Two electrons in an elliptic quantum dot

Two electrons in a trap with frequencies 1 and 3 have the relative Hamiltonian H = p² + ¼[x² + 9y²] + λ/r on ℝ², in oscillator units, with λ = 20. E₁ ≤ E₂ ≤ … are its triplet levels that are odd in x and even in y.

Bounds, including ρ, are rounded outwards (lower ones down, upper ones up). Gaps come from the printed numbers.

At λ = 0, the levels (i + ½) + 3(j + ½), with i odd and j even, begin with 3 at (1, 0), 5 at (3, 0), 7 at (5, 0), 9 at (1, 2), 9 at (7, 0), 11 at (3, 2), 11 at (9, 0), 13 at (5, 2), 13 at (11, 0) and 15 at (1, 4). The tangent 20/r ≥ 30/3.5 − 10r²/3.5³ takes 0.932945 off each squared trap frequency, leaving modes 0.25895 and 2.84026. So E₁ ≥ 10.379 from 8.57143 + 1.5 × 0.25895 + 0.5 × 2.84026 and E₂ ≥ 10.897 from 8.57143 + 3.5 × 0.25895 + 0.5 × 2.84026.

Trial functions are rᵏ cos lθ exp(−0.425r²), with θ the angle from the x axis and |l| ≤ k ≤ D. H sends rᵏ to (l² − k²)rᵏ⁻² + λrᵏ⁻¹ + (1.7k + 1.7)rᵏ + (1.5275 − 2 cos²θ)rᵏ⁺², and between l = 1, 3 and 5, cos²θ has diagonal 3/4, 1/2, 1/2 and couplings 1/4 and 1/4.

Levels rise with λ, and if Eₙ₊₁ ≥ ρ, a state with mean η < ρ and variance σ² proves Eₙ ≥ η − σ²/(ρ − η). So start from E₁₀ ≥ 15, and raise λ while the Ritz value of E₉ (D = 28) stays under that.
λ | Ritz values just below η | η − σ²/(ρ − η) | from here on
4.5 | 11.25, 12.72, 13.02, 14.56 | 14.8646 − 0.0011/(15 − 14.8646) | E₉ ≥ 14.856
5 | 11.11, 11.47, 12.91, 13.23 | 14.7363 − 0.0013/(14.856 − 14.7363) | E₈ ≥ 14.725
8.5 | 10.73, 12.47, 12.90, 14.19 | 14.6005 − 0.00022/(14.725 − 14.6005) | E₇ ≥ 14.598
9.5 | 9.36, 11.11, 12.84, 13.28 | 14.54777 − 0.000543/(14.598 − 14.54777) | E₆ ≥ 14.536
13 | 8.87, 10.60, 12.34, 14.07 | 14.5093 − (1.4×10⁻⁵)/(14.536 − 14.5093) | E₅ ≥ 14.508
14 | 9.20, 10.93, 12.67 | 14.4080 − 0.00023/(14.508 − 14.4080) | E₄ ≥ 14.405
19 | 10.76, 12.49 | 14.2361 − (5.9×10⁻⁵)/(14.405 − 14.2361) | E₃ ≥ 14.235

At λ = 20, take ρ = 14.235. On the lowest two Ritz vectors, each negative eigenvalue μ of H − ρ against (H − ρ)² gives one of Lehmann's lower bounds ρ + 1/μ, from E₂ down. E₁'s gap is relative to its Coulomb shift 8.06.
D | functions | E₂ | E₁ | σ² for E₁ | gap | time
4 | 6 | [9.89, 17.28] | ≤ 12.543 | 7.4 | – | 6 ms
6 | 12 | [11.14, 14.63] | ≤ 11.573 | 3.4 | – | 9 ms
8 | 20 | [11.28, 13.56] | [5.29, 11.22] | 1.5 | 74% | 10 ms
12 | 42 | [12.08, 12.88] | [10.991, 11.068] | 0.14 | 0.96% | 20 ms
16 | 72 | [12.721, 12.793] | [11.0566, 11.0589] | 0.0065 | 0.029% | 40 ms
24 | 156 | [12.787425, 12.787525] | [11.0585418, 11.0585432] | 4.1×10⁻⁶ | 1.7×10⁻⁵% | 0.15 s
32 | 272 | [12.787520696, 12.787520745] | [11.058543013, 11.058543014] | 1.1×10⁻⁹ | 1.2×10⁻⁸% | 0.22 s
Neither 5 nor 10.897 could have served as Temple's ρ for E₁. E₁'s trial state has weights 0.5263, 0.3092, 0.1200, 0.0346, 0.0080, 0.0016, 0.0003 in l = 1, 3, 5, 7, 9, 11, 13, and under 0.0001 in each other l.